The one-dimensional exponential model of [Li–He–H–H]³⁺

Four electrons on a continuous line repel by w(r) = exp(−r/3), in atomic units. Fixed nuclei of charges 3, 2, 1 and 1 at x = −2.25, −0.75, 0.75 and 2.25 attract each with v(x) = −3 exp(−|x + 2.25|/3) − 2 exp(−|x + 0.75|/3) − exp(−|x − 0.75|/3) − exp(−|x − 2.25|/3). E is the lowest singlet, and E′ the lowest triplet. Nuclear repulsion is not included.

Bounds, including those on v, orbital energies and Onsager's cost, are rounded outwards (lower ones down, upper ones up). Gaps and the percentage recovered come from the printed numbers.

Cutting the line at ±10 with Neumann conditions can only lower E, and v ≥ −0.363 outside. With one, two, three or four electrons out there, their repulsion dropped and the rest bounded as below, the energy is at least −10.611 − 0.363 = −10.974, −8.044 − 2 × 0.363 = −8.770, −4.388 − 3 × 0.363 = −5.477 or −4 × 0.363 = −1.452. So a lower bound for |x| < 10 holds on the whole line, up to −10.974.

At the nuclei, v(−2.25) = −3 − 2 exp(−0.5) − exp(−1) − exp(−1.5) = −4.804, v(−0.75) = −3 exp(−0.5) − 2 − exp(−0.5) − exp(−1) = −4.794, v(0.75) = −3 exp(−1) − 2 exp(−0.5) − 1 − exp(−0.5) = −3.923 and v(2.25) = −3 exp(−1.5) − 2 exp(−1) − exp(−0.5) − 1 = −3.012. Inside the cuts, orbitals 1 to 4 have energies of at least −4.388, −3.690, −3.052, −2.479. Dropping w gives E ≥ −2 × 4.388 − 2 × 3.690 = −16.156.

Onsager: w is positive definite, so the four electrons with countercharges 1.5, 1.1, 0.9 and 0.3 at −2.25, −0.75, 0.75 and 2.25 have energy ≥ 0, self-terms included. In place of their repulsion, v becomes −1.5 exp(−|x + 2.25|/3) − 0.9 exp(−|x + 0.75|/3) − 0.1 exp(−|x − 0.75|/3) − 0.7 exp(−|x − 2.25|/3), at a cost of ½(4 + 1.5² + 1.1² + 0.9² + 0.3²)w(0) + 2.91w(1.5) + 1.68w(3) + 0.45w(4.5) ≤ 6.664. The new levels inside the cuts give E ≥ −2 × 1.901 − 2 × 1.431 − 6.664 = −13.328, recovering 80% of w's effect (about 3.54).

A preliminary trial state gives E ≤ −12.61. Bazley's inequality w ≥ P[P(w + c)⁻¹P]⁻¹P − c holds for any projection P and shift c > 0. If P keeps the orbital products with energy under the cutoff −12.61 + 6c, all others stay at or above −12.61, and a finite matrix gives the bound. Projected singly, the pairs in the orbitals (1,1,2,2), even or odd under exchange, would trade means for harmonic means:
pair | number | ⟨w⟩ | 1/⟨1/(w + 0.1)⟩ − 0.1
(1,1) even | 1 | 0.748 | 0.713
(1,2) odd | 3 | 0.640 − 0.097 ≈ 0.543 | 0.510
(1,2) even | 1 | 0.640 + 0.097 ≈ 0.737 | 0.694
(2,2) even | 1 | 0.616 | 0.536
First order is about −16.156 + 0.748 + 3 × 0.543 + 0.737 + 0.616 ≈ −12.426. The cutoff −12.01 keeps 64 singlets and gives −12.620. The best trial state's main configurations in the first eight orbitals have these uncertified weights.
orbitals | energy | in that matrix's lowest state | in the best trial state
(1,1,2,2) | −2 × 4.388 − 2 × 3.690 = −16.156 | 0.8045 | 0.8019
(1,1,2,4) | −2 × 4.388 − 3.690 − 2.479 = −14.945 | 0.0804 | 0.0815
(1,1,2,3) | −2 × 4.388 − 3.690 − 3.052 = −15.518 | 0.0563 | 0.0569
(1,2,2,3) | −4.388 − 2 × 3.690 − 3.052 = −14.820 | 0.0467 | 0.0470
(1,1,3,3) | −2 × 4.388 − 2 × 3.052 = −14.880 | 0.0068 | 0.0070
(1,2,3,3) | −4.388 − 3.690 − 2 × 3.052 = −14.182 | 0.0012 | 0.0013
(1,2,3,4) | −4.388 − 3.690 − 3.052 − 2.479 = −13.609 | 0.0008 | 0.0008
all others | – | 0.0033 | 0.0036

Rayleigh–Ritz with walls at ±10 gives upper bounds, and gaps are relative to w's effect, 3.54.
c | cutoff | Neumann states | lower | upper | gap | time
0.1 | −12.01 | 64 | −12.6195 | −12.6127 | 0.19% | 60 ms
0.3 | −10.81 | 157 | −12.6164 | −12.6131 | 0.093% | 0.098 s
0.7 | −8.41 | 699 | −12.6146 | −12.6134 | 0.034% | 0.33 s
So −12.6146 ≤ E ≤ −12.6134. The trial state has ⟨Σw⟩ ≈ 3.32 and largest natural occupations 1.997, 1.970, 0.030, 0.003, with 1.63, 1.15, 0.97 and 0.25 electrons nearest to x = −2.25, −0.75, 0.75 and 2.25.

The same method encloses the other state.
state | bound without w (inside the cuts) | main orbitals and weight | lower | upper | minus E
lowest triplet | −15.518 | (1,1,2,3), 80% | −12.2652 | −12.2641 | [0.3482, 0.3505]

Moving the four nuclei gives:
spacings | nuclear repulsion | that plus E | E′ − E
0.5, 0.5, 0.5 | 9w(0.5) + 5w(1) + 3w(1.5) = 13.0206 | [−2.0150, −2.0131] | [0.5891, 0.5926]
1, 1, 1 | 9w(1) + 5w(2) + 3w(3) = 10.1195 | [−3.7665, −3.7650] | [0.4961, 0.4997]
1.5, 1.5, 1.5 | 9w(1.5) + 5w(3) + 3w(4.5) = 7.96756 | [−4.6471, −4.6458] | [0.3482, 0.3505]
2, 2, 2 | 9w(2) + 5w(4) + 3w(6) = 6.3447 | [−5.1210, −5.1194] | [0.2383, 0.2426]
3, 3, 3 | 9w(3) + 5w(6) + 3w(9) = 4.1370 | [−5.5596, −5.5570] | [0.1326, 0.1375]
The total falls at each step outwards.